A correlation in the four-state Potts antiferromagnet on the martini lattice

The infinite martini lattice has sites A, B, C and D in each cell (x,y). The bonds are A–B, A–C, A–D(0,−1), B–C, B–D(−1,0), C–D and their translates, where a bare letter means cell 0. Each site has one of the colours a, b, c, d, and δᵢⱼ is 1 for equal colours and 0 otherwise. The Boltzmann weight has a factor (1/3)^δᵢⱼ for each bond. Bound ⟨δᵢⱼ⟩ on sites B and D(−1,0), averaged over the lattice's symmetries, in any periodic Gibbs state.

Bounds are rounded outwards (lower ones down, upper ones up), and the gaps between them come from the printed numbers.

Averaging over lattice symmetries and permuting the colours keeps a state Gibbs. In a Gibbs state any finite set of free sites has Boltzmann probabilities given its boundary (the Dobrushin–Lanford–Ruelle equations), but the boundary's distribution is unknown. So any quantity's average lies between its least and greatest conditional mean, and terms that average to zero by symmetry may be added to it first. The tables give these conditional means, with one boundary state for each distinct row of means, and in each ⟨X⟩ is the wanted average.

Let site 0 = A be free, with the boundary 1 = B, 2 = C, 3 = D(0,−1). Take X = δ₀₃, Y = (δ₀₁ + δ₀₂)/2 and V = δ₁₂. By symmetry ⟨Y⟩ = ⟨V⟩.
boundary | odds a:b:c:d | X | Y | V | X − (1/25)(Y − V) | X − (1/37)(Y − V)
aaa | 1:27:27:27 | 1/82 | 1/82 | 1 | 0.052 | 0.039
aab | 1:3:9:9 | 3/22 | 1/22 | 1 | 0.175 | 6/37
aba | 1:3:9:9 | 1/22 | 1/11 | 0 | 23/550 | 0.043
abc | 1:1:1:3 | 1/6 | 1/6 | 0 | 0.160 | 6/37
X − (1/25)(Y − V) is least at aba, so ⟨X⟩ ≥ 23/550. X − (1/37)(Y − V) is greatest at aab and abc, so ⟨X⟩ ≤ 6/37.

Let sites 0 = A and 1 = B be free, with the boundary 2 = C, 3 = D(0,−1), 4 = D(−1,0). Take X = (δ₀₃ + δ₁₄)/2, Y = δ₀₁ and V = (δ₀₂ + δ₁₂)/2. By symmetry ⟨Y⟩ = ⟨V⟩.
boundary | X | Y | V | X + (5/9)(Y − V) | X + (Y − V)
aaa | 41/932 | 61/466 | 41/932 | 0.092 | 0.131
aab | 11/136 | 2/17 | 13/136 | 0.093 | 0.103
abb | 11/76 | 5/38 | 11/76 | 0.137 | 5/38
abc | 9/80 | 1/10 | 11/80 | 11/120 | 0.075
X + (5/9)(Y − V) is least at abc, so ⟨X⟩ ≥ 11/120. X + (Y − V) is greatest at abb, so ⟨X⟩ ≤ 5/38.

Let sites 0 = D(−1,0), 1 = A and 2 = B be free, with the boundary 3 = A(−1,1), 4 = C(−1,0), 5 = C, 6 = D(0,−1). Take X = δ₀₂, Y = δ₀₁, V = δ₀₅ and W = δ₂₆. By symmetry ⟨Y⟩ = ⟨V⟩ and ⟨Y⟩ = ⟨W⟩.
boundary | X | Y | V | W | X − (2/39)(Y − V) − (2/47)(Y − W) | X − (3/47)(Y − V) + (1/37)(Y − W)
aaaa | 0.1182 | 0.3510 | 0.0406 | 0.1464 | 0.094 | 0.104
aaab | 0.120 | 0.319 | 68/1661 | 99/302 | 0.106 | 0.102
aaba | 0.0883 | 182/583 | 204/583 | 41/106 | 0.0934 | 0.089
aabb | 0.0942 | 0.2516 | 0.3511 | 41/362 | 0.0934 | 0.104
aabc | 0.097 | 6/25 | 204/575 | 0.316 | 0.106 | 0.102
abaa | 0.1105 | 0.3191 | 0.1403 | 41/302 | 0.094 | 0.104
abab | 103/970 | 167/485 | 68/485 | 363/970 | 0.097 | 0.092
abac | 109/958 | 134/479 | 68/479 | 297/958 | 0.108 | 0.104
abca | 29/334 | 46/167 | 68/167 | 121/334 | 0.097 | 0.093
abcc | 0.089878 | 134/573 | 233/573 | 41/382 | 0.09335 | 0.104
abcd | 31/330 | 7/33 | 68/165 | 3/10 | 0.108 | 0.10433
X − (2/39)(Y − V) − (2/47)(Y − W) is least at abcc, so ⟨X⟩ ≥ 0.0933. X − (3/47)(Y − V) + (1/37)(Y − W) is greatest at abcd, so ⟨X⟩ ≤ 0.1044.

Using every such identity gives a linear program for the boundary states' probabilities. Each row below adds one set of free sites, which replaces any that it contains. Gaps are relative to |⟨δᵢⱼ⟩ − 1/4|, the distance from random states, which is 0.150 at the last row's midpoint.
region added | unknowns | ⟨δᵢⱼ⟩ ≥ | ⟨δᵢⱼ⟩ ≤ | gap | time
each single site | 7 | 0.042 | 0.163 | 81% | 0.01 s
A, B | 7 | 0.091 | 0.132 | 27% | 0.01 s
D(0,−1), A | 15 | 0.091 | 0.132 | 27% | 0.02 s
A, B, C | 14 | 0.092 | 0.132 | 27% | 0.01 s
D(−1,0), A, B | 18 | 0.0954 | 0.1043 | 5.9% | 0.03 s
D(−1,0), A, B, C | 11 | 0.0959 | 0.1038 | 5.3% | 0.01 s
D(0,−1), A(1,−1), B(1,−1), A, B | 42 | 0.0966 | 0.1023 | 3.8% | 0.3 s
D(0,−1), A(1,−1), B(1,−1), A, B, C | 51 | 0.09962 | 0.10019 | 0.38% | 4 s

In row 6, the range is [0.0915, 0.1051] from one region and its own symmetries alone, the same with identities between single sites and [0.0959, 0.1038] with those between pairs. With the weight (1/3)^(δᵢⱼ) changed to w^(δᵢⱼ), row 6 gives [0.0360, 0.0452] at w = 1/8, [0.0578, 0.0677] at w = 1/5, [0.1406, 0.1447] at w = 1/2 and [0.1810, 0.1824] at w = 2/3.